Quantum Max Cut on a ring of 14 with second-neighbour bonds, with weights

On 14 qubits, hᵢⱼ = (1 − SWAPᵢⱼ)/2 projects on a singlet. Bound the top eigenvalue λ of Σ w hᵢⱼ over the 28 edges:
w = 2 on 1–3, 1–13, 2–4, 2–14, 3–5, 4–6, 5–7, 6–8, 7–9, 8–10, 9–11, 10–12, 11–13, 12–14
w = 1 on 1–2, 1–14, 2–3, 3–4, 4–5, 5–6, 6–7, 7–8, 8–9, 9–10, 10–11, 11–12, 12–13, 13–14

Bounds are rounded outwards (lower ones down, upper ones up). Percentages come from the printed bounds, and the share of λ that the matching achieves is rounded down.

Any state's score bounds λ from below. A maximum cut, {1,4,5,8,9,11,12,14} | {2,3,6,7,10,13}, misses 1–14, 2–3, 4–5, 6–7, 8–9, 9–11, 11–12, 12–14, and scores 32/2 as a product state. Singlets on the matching 1–13, 2–14, 3–4, 5–7, 6–8, 9–11, 10–12 leave 1/4 on the other edges, and score 13 + 29/4 = 20.25.

From above, a star of d edges has Σh ≤ (d+1)/2, so the positive parts of 2⟨h⟩ − 1 form a fractional matching. Its dual, yᵢ + yⱼ ≥ w with y = 1 on every vertex, gives λ ≤ (42 + 14)/2 = 28.

Squares of Hermitian operators are nonnegative, and expand by h² = h and {hᵢⱼ, hᵢₖ} = (hᵢⱼ + hᵢₖ − hⱼₖ)/2. Images are under the 28 symmetries generated by (2 14)(3 13)(4 12)(5 11)(6 10)(7 9) and (1 2 3 4 5 6 7 8 9 10 11 12 13 14).
  (5 − (h₁,₂ + h₁,₁₄) − 3(h₁,₃ + h₁,₁₃))² = 25 − 5.5(h₁,₂ + h₁,₁₄) − 13.5(h₁,₃ + h₁,₁₃) − 1.5(h₂,₃ + h₂,₁₃ + h₃,₁₄ + h₁₃,₁₄) − 0.5h₂,₁₄ − 4.5h₃,₁₃, weight 1, 14 images
The weighted sum is ≥ 0, with constant 14×25 = 350. Dropping non-edges, each coefficient of −h should reach 14w:
  14 edges like 1–2: 2×5.5 + 2×1.5 = 14
  14 edges like 1–3: 2×13.5 + 0.5 = 27.5, short by 0.5 each
Since h ≤ 1, λ ≤ (350 + 7)/14 = 25.5.

Diagonalization certifies 22.8901 ≤ λ ≤ 22.8902. Measured from the lower end, the stars are 22% off and these squares 11%. At level k of a hierarchy, a semidefinite program finds the best sum of squares of degree-k polynomials in Paulis or swaps:
  Pauli level 1 (7 moments): λ ≤ 31.7569, 39% off
  swap level 1 (145 moments, 0.1 s): λ ≤ 23.9413, 4.6% off
  Pauli level 2 (145 moments, 0.2 s): λ ≤ 23.2789, 1.7% off

Uncertified ⟨h⟩ at swap level 1 (in brackets, the top eigenstate), for one edge of each symmetry class: 0.34 (0.34) on 1–2, 0.69 (0.65) on 1–3. The relaxation puts 7.632 on the 21 pairs within {1,3,5,7,9,11,13}, where a total spin ≥ 1/2 allows (7 − 1)(7 + 3)/8 = 7.5. That constraint with its symmetry images gives 23.8384, closing 10% of the gap.

Total spin 7 scores 0. For each lower total spin S, the top eigenvalue, and its bound from swap level 1 with ⟨hS²⟩ = S(S+1)⟨h⟩ imposed:
  S = 6, irrep [13,1], dimension 14 − 1 = 13: x/2 ≈ 5.024, where x³ − 21x² + 140x − 301 = 0; bound 5.554
  S = 5, irrep [12,2], dimension 91 − 14 = 77: 9.702; bound 10.859
  S = 4, irrep [11,3], dimension 364 − 91 = 273: 13.868; bound 15.365
  S = 3, irrep [10,4], dimension 1001 − 364 = 637: 17.526; bound 18.975
  S = 2, irrep [9,5], dimension 2002 − 1001 = 1001: 20.189; bound 21.636
  S = 1, irrep [8,6], dimension 3003 − 2002 = 1001: 22.215; bound 23.330
  S = 0, irrep [7,7], dimension 3432 − 3003 = 429: 22.890; bound 23.939
Only S = 0 and 1 have bounds reaching λ.

By the printed squares alone, the matching achieves 20.25/25.5 ≥ 79.4% of λ.